Ground state of 16 particles with the Riesz repulsion 1/r² in a 2D quartic trap

16 identical classical particles move in 2 dimensions, each with the energy U = ρ⁴/4 at distance ρ from the centre. Each of the 120 pairs adds v = 1/r², with r the straight-line distance. Enclose the lowest energy E₀ over all configurations.

Bounds, including the cost of any other n, are rounded outwards (lower ones down, upper ones up). Gaps come from the printed bounds.

The tangent in r² at r = 2.02 gives v ≥ 0.49014 − 0.060062r² (rounded outwards). As Σ_pairs r² ≤ 16 Σρ², each particle is left with U − 0.960992ρ² ≥ −0.92351, and E₀ ≥ 44.0. A regular 16-gon at ρ = 1.66 has the distances 0.648, 1.271, 1.844, 2.348, 2.76, 3.067, 3.256, 3.32. Unrounded, they give v = 2.384, 0.6195, 0.2939, 0.1814, 0.1312, 0.1063, 0.09431, 0.09072, with U = 1.89833, so E₀ ≤ 92.1.

The best of 600 numerical descents (one mirror line), with its particles grouped by ρ, and with distances and energies from the unrounded positions:
particles | ρ | azimuths φ (°) | nearest r | ΣU | Σv within
5 | 0.81 to 0.82 | 36 108 180 252 324 | 0.955 | 0.546 | 7.565
11 | 1.68 to 1.77 | 0 33 66 98 131 163 197 229 262 294 327 | 0.95 to 0.97 | 24.334 | 18.473
Pairs between rows add 23.722. The total, verified and rounded up, gives E₀ ≤ 74.640.

Let K(x, x′) = Σ_m K_m(ρ, ρ′) cos m(φ − φ′). If each K_m is a positive semidefinite form in a few functions of ρ, then Σ_ij K, with i = j included, is a sum of squares. Subtracting it and sharing the one-body terms among the pairs gives E₀ ≥ 120 min [v − 2K(x, x′) + W(x) + W(x′)] with W = [U − K(x, x)]/15. With functions adapted to the trial configuration above, a semidefinite program picks K at sampled positions, and the minimum is then bounded rigorously on small cells, and far out by the growth of U. Its dual, the relaxed optimum, is a pair distribution that no configuration need have. The table gives its (uncertified) particle count and mean ρ in zones cut midway between the rows above. Gaps are relative to 16a|v′(a)| = 35.1, with a = 0.955 the median nearest distance.
functions for m = 0, 1, … | relaxed optimum | lower bound | gap | seconds
3 2 1 1 | 3.01 at 0.81, 12.99 at 1.56 | 62.6 | 34% | 6.5
4 2 2 2 1 1 | 2.66 at 0.56, 13.34 at 1.58 | 68.15 | 18% | 8.2
5 4 3 3 2 2 1 1 1 | 4.45 at 0.77, 11.55 at 1.69 | 73.722 | 2.6% | 6.1
7 5 5 4 4 4 3 3 2 2 1 1 1 | 4.93 at 0.81, 11.07 at 1.72 | 74.592 | 0.14% | 12
9 7 7 6 6 5 5 5 4 4 3 3 3 2 2 2 1 1 1 | 4.98 at 0.81, 11.02 at 1.72 | 74.606 | 0.097% | 23

A harmonic costs nothing on a thin ring where its own sum vanishes. On the trial's largest row, the unrounded angles give Σ_ij cos m(φ − φ′) = 0.0001, 7×10⁻⁸, 2×10⁻⁹, 3×10⁻⁶, 0.03, 0.04, 3×10⁻⁷, 4×10⁻⁸, 4×10⁻⁶, 0.01, 120.72, 0.02, 7×10⁻⁷, 3×10⁻⁹ for m = 1 to 14. Most of the best kernel's gap of 0.034 is lost in passing from sampled positions to whole cells.

The number n of particles with ρ < 1.25 is 5 in the trial and 4.98 in the best kernel's relaxed optimum. Once n is fixed, pairs with two, one or no particles there can have separate minima. For n = 5 a new kernel gives 10 × 0.631145 + 55 × 0.621229 + 55 × 0.62061 ≥ 74.612. One more kernel is made for n = 0 to 4 together and one for n = 6 to 16 together (65 s in all), and each n takes the best bound from any kernel, the earlier ones included:
n | E, at least
0 to 2 | 75.695
3 | 75.303
4 | 74.887
5 | 74.612
6 | 74.900
7 | 75.221
8 to 16 | 75.529
Every ground state thus has n = 5, and any other n costs at least 0.24 more. In all, 74.612 ≤ E₀ ≤ 74.640, a gap of 0.080% against the tangent's 87%.